The second gap of the optical superlattice −cos 2x − 3 cos 4x + 3 cos 8x

An atom on the infinite line has H = −d²/dx² + V with V = −cos 2x − 3 cos 4x + 3 cos 8x, of period π, in recoil units. Bound the gap between bands 2 and 3.

Bounds are rounded outwards (lower ones down, upper ones up). Percentages, and bounds on the gap for this V, come from the printed numbers.

V is even, so by Floquet theory gap n lies between the levels aₙ and bₙ that grow out of cos nx and sin nx. Here they are a₂ and b₂, of period π. Subdividing the period proves V ≥ v = −4.17, against −7 from the amplitudes alone.

a₂ is the second level among 1, cos 2x, cos 4x, …, where
V × 1 = −cos 2x − 3 cos 4x + 3 cos 8x
V cos 2x = −0.5 − 1.5 cos 2x − 0.5 cos 4x + 1.5 cos 10x
V cos 4x = −1.5 − 0.5 cos 2x + 1.5 cos 4x − 0.5 cos 6x − 1.5 cos 8x + 1.5 cos 12x
Twice the mean of f(H − E)g, for f and g up to cos 4x, is the matrix

  [−2E, −1, −3]
  [−1, 2.5 − E, −0.5]
  [−3, −0.5, 17.5 − E]

At E = 2.686 its pivots in Gaussian elimination (exact in sign) are −5.37, 0.000150 and −6.23. As two are negative, min–max gives a₂ < 2.686. On the omitted waves H − E ≥ q² + v − E, where q ≥ 6 is the wave number. So the Schur complement is at least the matrix minus Σ uuᵀ/(q² + v − E), with u each wave's column of couplings. For the lower bound take E = 2.658:

omitted | u | denominator
cos 6x | (0, 0, −0.5) | 36 − 4.17 − 2.658 = 29.172
cos 8x | (3, 0, −1.5) | 64 − 4.17 − 2.658 = 57.172
cos 10x | (0, 1.5, 0) | 100 − 4.17 − 2.658 = 93.172
cos 12x | (0, 0, 1.5) | 144 − 4.17 − 2.658 = 137.172

The entries that change are
(1, 1): −5.316 − 9/57.172 ≈ −5.473420
(1, 3): −3 + 4.5/57.172 ≈ −2.921290
(2, 2): −0.158 − 2.25/93.172 ≈ −0.182149
(3, 3): 14.842 − 0.25/29.172 − 2.25/57.172 − 2.25/137.172 ≈ 14.777672

The pivots become −5.47, 0.000552 and 14.3. As only one is negative, a₂ ≥ 2.658.

b₂ is the lowest level among sin 2x, sin 4x, sin 6x, …, where
V sin 2x = 1.5 sin 2x − 0.5 sin 4x − 3 sin 6x + 1.5 sin 10x
V sin 4x = −0.5 sin 2x − 1.5 sin 4x − 0.5 sin 6x − 1.5 sin 8x + 1.5 sin 12x
V sin 6x = −3 sin 2x − 0.5 sin 4x − 0.5 sin 8x − 1.5 sin 10x + 1.5 sin 14x
Up to sin 6x the matrix is

  [5.5 − E, −0.5, −3]
  [−0.5, 14.5 − E, −0.5]
  [−3, −0.5, 36 − E]

At E = 5.176 its pivots are 0.324, 8.55 and −0.0305. As one is negative, b₂ < 5.176. For the lower bound take E = 5.155:

omitted | u | denominator
sin 8x | (0, −1.5, −0.5) | 64 − 4.17 − 5.155 = 54.675
sin 10x | (1.5, 0, −1.5) | 100 − 4.17 − 5.155 = 90.675
sin 12x | (0, 1.5, 0) | 144 − 4.17 − 5.155 = 134.675
sin 14x | (0, 0, 1.5) | 196 − 4.17 − 5.155 = 186.675

The entries that change are
(1, 1): 0.345 − 2.25/90.675 ≈ 0.320186
(1, 3): −3 + 2.25/90.675 ≈ −2.975186
(2, 2): 9.345 − 2.25/54.675 − 2.25/134.675 ≈ 9.287141
(2, 3): −0.5 − 0.75/54.675 ≈ −0.513717
(3, 3): 30.845 − 0.25/54.675 − 2.25/90.675 − 2.25/186.675 ≈ 30.803561

The pivots become 0.320, 8.51 and 0.0282. As none is negative, b₂ ≥ 5.155.

So 2.469 ≤ b₂ − a₂ ≤ 2.518. With other numbers of waves in each sector:

waves | a₂ | b₂ | uncertainty/gap | time
2 | [2.658, 2.687] | [5.10, 5.48] | 16% | 2 ms
3 | [2.658, 2.686] | [5.155, 5.176] | 2.0% | 2 ms
4 | [2.658, 2.686] | [5.155, 5.176] | 2.0% | 5 ms
5 | [2.658, 2.682] | [5.15615, 5.15637] | 0.97% | 2 ms
6 | [2.6598607, 2.6598660] | [5.15615, 5.15631] | 0.0066% | 2 ms
7 | [2.6598607, 2.6598655] | [5.1561608, 5.1561623] | 0.00025% | 2 ms

The gap therefore lies in [2.4962953, 2.4963016]. Against b₂ ≈ 5.156161 (from a more precise calculation), the upper bound from three waves, 5.175710, is 0.019549 too high and the lower one, 5.155265, is 0.000896 too low. Using the smallest denominator throughout would leave it 0.014386 too low. Aronszajn's projection of V − v on the same waves leaves it 0.000777 too low.

Perturbatively, a₂ − b₂ is about twice the amplitude for scattering from wave number −2 to 2. Keeping only forward steps:
−2 → 0 → 2: (−0.5)×(−0.5)/4 ≈ 0.0625
−2 → 2: −1.5
Twice their sum is about −2.88, which is 1.15 times the true value.

Changing one amplitude:

amplitude of cos 8x | a₂ − b₂
−3 | [−3.05, −3.04]
0 | [−2.78, −2.77]
1.5 | [−2.64, −2.63]
3 | [−2.50, −2.49]
6 | [−2.22, −2.21]
9 | [−1.94, −1.93]